Closed-walk bounds for the Γ-matrix Kitaev model on a five-coordinated hexagonal net, K = (3, 1, 2)

Spins 3/2, each with five anticommuting Hermitian matrices Γ that square to 1, sit on an infinite five-coordinated hexagonal net. Its 3D cell has six sites (A1 to A6), and A2(1,1,0) is A2 shifted by (1,1,0) cells. Each cell's 15 bonds form three symmetry classes:
class 1, K₁ = 3: A1–A2(1,1,0), A1–A5(0,−1,0), A2–A6(1,0,−1), A3–A4(−1,−1,0), A3–A6(0,1,0), A4–A5(−1,0,−1) (making chains)
class 2, K₂ = 1: A1–A2, A1–A5, A2–A6(0,0,−1), A3–A4, A3–A6, A4–A5(0,0,−1) (making chains)
class 3, K₃ = 2: A1–A3, A2–A4, A5–A6 (making dimers)
A site uses a different Γ for each of its bonds in H = Σ K ΓᵢΓⱼ. Bound the ground-state energy per site, e, without assuming a flux sector.

Bounds are rounded outwards (lower ones down, upper ones up). Gaps come from the printed bounds.

Kitaev's mapping turns H into free Majorana fermions with conserved bond signs uᵢⱼ = −uⱼᵢ = ±1. For the best signs, e = −⟨|ε|⟩/2, averaged over the eigenvalues ε of Mᵢⱼ = iKuᵢⱼ. Row sums show |ε| ≤ 10. The moments μₙ = ⟨εⁿ⟩ count closed walks, and odd loops cancel against their reverses. Let w₁, w₂, w₃, w₄, w₅ be the mean product of iu around these loops, from −1 (π flux) to 1:
w₁: A1–A2–A4–A3, three squares a cell
w₂: A1–A3–A6(0,1,0)–A5(0,1,0)–A1(0,1,0)–A5, six hexagons a cell
w₃: A1–A3–A6(0,1,0)–A3(0,1,0)–A1(0,1,0)–A5, six hexagons a cell
w₄: A3–A4–A5(−1,0,−1)–A4(−1,0,0)–A3(0,1,0)–A6(0,1,0), six hexagons a cell
w₅: A1–A2–A4–A3–A6–A5, three hexagons a cell
With ΣK² = 24 at A1,
  μ₂ = 24
  μ₄ = 972 + 16w₁
  μ₆ = 46248 + 2064w₁ + 432w₂ + 432w₃ + 324w₄ + 24w₅
  μ₈ = 2389804 + 192160w₁ + 66816w₂ + 66816w₃ + 49248w₄ + 4352w₅ + 39632v
where −1 ≤ v ≤ 1 averages the 129 further loops a cell that 8 steps can trace.

Cauchy–Schwarz gives e ≥ −√μ₂/2 ≥ −2.4495. An even polynomial that touches t = |ε| from above at 3 and 7 uses more:
  53361 + 9223t² − 137t⁴ + t⁶ − 42000t = (t − 3)²(t − 7)²(121 + 20t + t²) ≥ 0.
Averaging gives 42000⟨|ε|⟩ ≤ 187797 − 128w₁ + 432w₂ + 432w₃ + 324w₄ + 24w₅, which is at most 189137, at w₁ = −1, w₂ = 1, w₃ = 1, w₄ = 1 and w₅ = 1. So e ≥ −189137/84000 > −2.2517.

For a trial sector, take u = 1 along each bond as listed, but −1 on A1–A2, A2–A6(0,0,−1), A3–A6, A4–A5(0,0,−1), A3(0,0,1)–A4(0,0,1) and A3(0,0,1)–A6(0,0,1), repeated by (1,1,−1), (1,0,0) and (0,1,1). Then w₁ = −1, w₂ = −1/3, w₃ = 1/3, w₄ = 1 and w₅ = 1, and this sector has μ₄ = 956 and μ₆ = 44532. Hölder's inequality gives e ≤ −√(μ₂³/μ₄)/2 ≤ −1.9013, and polynomials under |ε| of degree 8 and 32 give −2.0785 and −2.1730. An uncertified band sum is −2.1802.

Any even polynomial above |ε| on [0, 10] bounds e from below once every loop is given its worst flux. A linear program picks one of each degree, and Sturm's theorem checks it. The last two columns describe the uncertified optimum, and like the gap they use the loop relations.
degree | loop types | e ≥ | with loop relations | relative gap to −2.1730 | touches at t | w₁, w₂, w₃, w₄
2 | 0 | −2.4495 | −2.4495 | 13% | 4.9 | –
4 | 1 | −2.3536 | −2.3536 | 8.3% | 4.4, 10.0 | −1
6 | 5 | −2.2516 | −2.2466 | 3.4% | 3.1, 7.3 | 1, 1, 1, 1
8 | 20 | −2.2400 | −2.2301 | 2.6% | 2.8, 6.8, 10.0 | −0.33, 0.33, 0.33, 1
10 | 167 | −2.2283 | −2.2081 | 1.6% | 2.2, 5.8, 7.8 | −0.47, 0.02, 0.51, 1
Loops of types 1 and 2 merge into one of type 3, whose sign is their product. That relation requires −w₁ + w₂ + w₃ ≤ 1. Without the relations, the optimum at degree 6 has w₁ = −1, w₂ = 1 and w₃ = 1, which makes the left side 3.

The best lower bound is the table's entry for degree 10 with loop relations, from a separate polynomial that isn't printed. So −2.2081 ≤ e ≤ −2.1730. The 0.0351 between the bounds is too wide for this energy argument to fix the sign of w₁, w₂ or w₃. Only w₁, w₂ and w₃ were tested in this way.